Bounds on ground-state correlations in the Hubbard model on a chain with four-rings and six sites per cell at n = 1

Spin-½ electrons move on an infinite one-dimensional lattice with sites A, B, C, D, E and F in each cell. Each cell's bonds, with the far end's cell offset in brackets, are of four types:
  α: A–C, F–D(1)
  β: A–E, B–F, A–E(1), F–B(1)
  γ: A–F
  δ: B–E
Coordination numbers are 4 for A and F, 3 for B and E, and 1 for C and D.

  H = −Σ_bonds t T_ij + Σ_sites (U/2) q_i²,

with T_ij = Σ_σ (c†_iσ c_jσ + h.c.) and q_i = n_i − 1. Here t = 1 and U = 1. There is n = 1 electron per site, and e is the ground-state energy per site. What can be proved about ⟨q(B0)²⟩ and ⟨T(A0,C0)⟩ and about other local means, in any ground state averaged over the translations and point symmetries of H? Sites are named by position, so B1 is site B of cell 1.

Bounds and proved ranges are rounded outwards (lower ends down, upper ends up). Percentages and ratios come from the printed numbers.

Averaging also over spin rotations and the particle–hole symmetry changes none of the means bounded here. The state's expectation values (moments) have the given density, and obey four more kinds of constraint. Minimizing and maximizing a mean over all symmetric moments that do so is a semidefinite program, whose dual certifies the range.

Positivity: ⟨O†O⟩ ≥ 0 for every O on one bond, and for all linear combinations of the following. Operators are taken from windows: those of radius 0 to 3, counted in bonds, around the sites A0 E0 hold 2, 7, 13 and 19 sites. The largest supplies c_i; b_i. That of radius 1 supplies S_i; {n_i, n_i²}; c_i c_i; c†_i c_j; c_i c_j; q_i c_j; S_i c_j; c†_i c_j c_j; S_i S_j. Here a pair i, j is a bond; b_iσ = (2n_i,−σ − 1)c_iσ; S is the spin. Adjoints and all spin components are included. These involve 752 moments and give e ≥ −1.1151.

Energy: a ground state lies below every trial state. Uncorrelated sites, filled at random so as to minimize just the on-site terms, have energy 0. A Hartree–Fock state with no appreciable local spins and about equal densities on equivalent sites gives e ≤ −1.0845. Matrix-product states of bond dimension 16, 40 and 100 give e ≤ −1.0584, −1.0935 and −1.1035. So the moments' energy is held below −1.1035.

Stationarity: ⟨[H, O]⟩ = 0 for every number-conserving O. A search among O of low degree gave 36 independent equations with no new moments, raising the bound to −1.1138. Of six simple examples, the three most violated without stationarity follow. We write P_ij = c†_i↑ c†_i↓ c_j↓ c_j↑ + h.c., X_ij = Σ_σ (c†_iσ c_jσ + h.c.)(n_i,−σ − ½), Y_ij = Σ_σ (c†_iσ c_jσ + h.c.)(n_i,−σ − n_j,−σ)², S_ij = ½ c†_i σ c_j + h.c. (σ being the Pauli matrices) and R_kij = c†_k↑ c†_k↓ (c_i↓ c_j↑ + c_j↓ c_i↑) + h.c.
O = Σ_σ (n_i,−σ − ½) c†_iσ c_jσ − h.c., with i = E0, j = B0, gives after merging equivalent terms
  −1 + 2⟨q(B0)²⟩ + 2⟨X(B0,A0)⟩ − ⟨q(B0) q(E0)⟩ + 4⟨S(B0)·S(E0)⟩ + 2⟨P(B0,E0)⟩ + 0.5⟨Y(B0,E0)⟩ − ⟨q(E0) T(A0,B0)⟩ + 4⟨S(E0)·S(A0,B0)⟩ + 2⟨R(E0,A0,B0)⟩ = 0.
From the best trial state's unrounded means these terms are about −1.00, 0.87, 0.02, 0.17, −0.79, 0.34, 0.46, 0.23, −0.76 and 0.46, which cancel to two decimals. Without stationarity, the moments found at the lowest and highest ⟨q(B0)²⟩ make it −0.66 and 0.49.
O = Σ_σ (n_i,−σ − ½) c†_iσ c_jσ − h.c., with i = E1, j = A1, gives after merging equivalent terms
  −1 + 2⟨q(B1)²⟩ + ⟨X(B1,A1)⟩ − ⟨q(A1) q(E1)⟩ + 4⟨S(A1)·S(E1)⟩ + 2⟨P(A1,E1)⟩ + 0.5⟨Y(A1,E1)⟩ + ⟨X(E1,C1)⟩ + ⟨X(E1,E2)⟩ − 0.5⟨q(E1) T(A1,B1)⟩ + 2⟨S(E1)·S(A1,B1)⟩ + ⟨R(E1,A1,B1)⟩ − 0.5⟨q(E1) T(A0,A1)⟩ + 2⟨S(E1)·S(A0,A1)⟩ + ⟨R(E1,A0,A1)⟩ = 0.
Without stationarity, the moments found at the lowest and highest ⟨q(B0)²⟩ make it −0.35 and 0.22.
O = Σ_σ (n_i,−σ − ½) c†_iσ c_jσ − h.c., with i = A1, j = E1, gives after merging equivalent terms
  −1 + 2⟨q(A1)²⟩ + ⟨X(A1,B1)⟩ − ⟨q(A1) q(E1)⟩ + 4⟨S(A1)·S(E1)⟩ + 2⟨P(A1,E1)⟩ + 0.5⟨Y(A1,E1)⟩ + ⟨X(A0,A1)⟩ − 0.5⟨q(A1) T(C1,E1)⟩ + 2⟨S(A1)·S(C1,E1)⟩ + ⟨R(A1,C1,E1)⟩ − 0.5⟨q(A1) T(E1,F1)⟩ + 2⟨S(A1)·S(E1,F1)⟩ + ⟨R(A1,E1,F1)⟩ − 0.5⟨q(A1) T(E1,E2)⟩ + 2⟨S(A1)·S(E1,E2)⟩ + ⟨R(A1,E1,E2)⟩ = 0.
Without stationarity, the moments found at the lowest and highest ⟨q(B0)²⟩ make it −0.10 and 0.03.

Stability: the state is a ground state of H − μN for some chemical potential μ, so ⟨O†[H − μN, O]⟩ ≥ 0. This is imposed for linear combinations of one-site operators from the window of radius 1. Particle–hole symmetry allows μ = 0, so they may add or remove particles. For Hermitian O it is the sum rule ⟨[O, [H, O]]⟩ ≥ 0:
  O = q(B0) gives ⟨T(B0,E0)⟩ + 2⟨T(B0,F0)⟩ ≥ 0.

The table has the proved ranges as constraints are added, and then as some are weakened again.
constraints | ⟨q(B0)²⟩ | ⟨T(A0,C0)⟩ | seconds
single bonds and energy | 0.007 to 0.976 | −1.987 to 2.000 | <0.1
positivity and energy | 0.303 to 0.513 | 1.254 to 1.663 | 2
+ stationarity | 0.367 to 0.482 | 1.393 to 1.584 | 2
+ stability | 0.367 to 0.482 | 1.393 to 1.584 | 2
all four, with the mean-field ceiling −1.0845 | 0.333 to 0.519 | 1.267 to 1.617 | 2
no energy ceiling | 0.257 to 0.566 | 0.882 to 1.621 | 2
no energy ceiling and no stability | 0.000 to 1.000 | −1.631 to 1.631 | 2
For ⟨q(B0)²⟩, stationarity narrows the range by 45%. With no ceiling it is 2.7 times as wide, and there stability cuts 69% of the range. For ⟨T(A0,C0)⟩, stationarity narrows the range by 53%. With no ceiling it is 3.9 times as wide, and there stability cuts 77% of the range.

With all constraints, the proved ranges are these, beside uncertified values.
mean | bonds apart | proved range | best trial state | mean field
⟨q(B0)²⟩ | 0 | 0.367 to 0.482 | 0.433 | 0.500
⟨q(A0)²⟩ | 0 | 0.419 to 0.462 | 0.439 | 0.500
⟨q(C0)²⟩ | 0 | 0.291 to 0.419 | 0.381 | 0.500
⟨T(A0,C0)⟩ | 1 | 1.393 to 1.584 | 1.552 | 1.575
⟨T(A0,F0)⟩ | 1 | 0.392 to 0.565 | 0.473 | 0.474
⟨T(A0,E0)⟩ | 1 | 0.716 to 0.868 | 0.754 | 0.774
⟨T(B0,E0)⟩ | 1 | 1.044 to 1.340 | 1.283 | 1.289
⟨S(A0)·S(F0)⟩ | 1 | −0.102 to 0.036 | −0.024 | −0.021
⟨S(B0)·S(E0)⟩ | 1 | −0.273 to −0.095 | −0.197 | −0.156
⟨S(A0)·S(C0)⟩ | 1 | −0.314 to −0.249 | −0.293 | −0.233
⟨S(A0)·S(E0)⟩ | 1 | −0.127 to −0.025 | −0.063 | −0.056
⟨q(A0) q(F0)⟩ | 1 | −0.128 to 0.072 | −0.026 | −0.028
⟨q(A0) q(E0)⟩ | 1 | −0.138 to −0.008 | −0.063 | −0.075
⟨q(A0) q(C0)⟩ | 1 | −0.275 to −0.203 | −0.247 | −0.310
⟨q(B0) q(E0)⟩ | 1 | −0.243 to −0.056 | −0.171 | −0.208
⟨q(A0) q(B0)⟩ | 2 | −0.118 to 0.111 | −0.008 | 0.000

The sign of the spin correlation is antiferromagnetic for ⟨S(B0)·S(E0)⟩, ⟨S(A0)·S(C0)⟩ and ⟨S(A0)·S(E0)⟩, and left open for ⟨S(A0)·S(F0)⟩. The ranges prove, for instance, ⟨T(A0,C0)⟩ > ⟨T(A0,F0)⟩, ⟨T(A0,C0)⟩ > ⟨T(A0,E0)⟩, ⟨T(A0,C0)⟩ > ⟨T(B0,E0)⟩ and ⟨T(A0,E0)⟩ > ⟨T(A0,F0)⟩. They exclude the mean-field value of ⟨q(B0)²⟩, ⟨q(A0)²⟩, ⟨q(C0)²⟩, ⟨S(A0)·S(C0)⟩ and ⟨q(A0) q(C0)⟩. The energy itself is known to 0.93% of the 1.1035 gained over the uncorrelated sites: −1.1138 ≤ e ≤ −1.1035.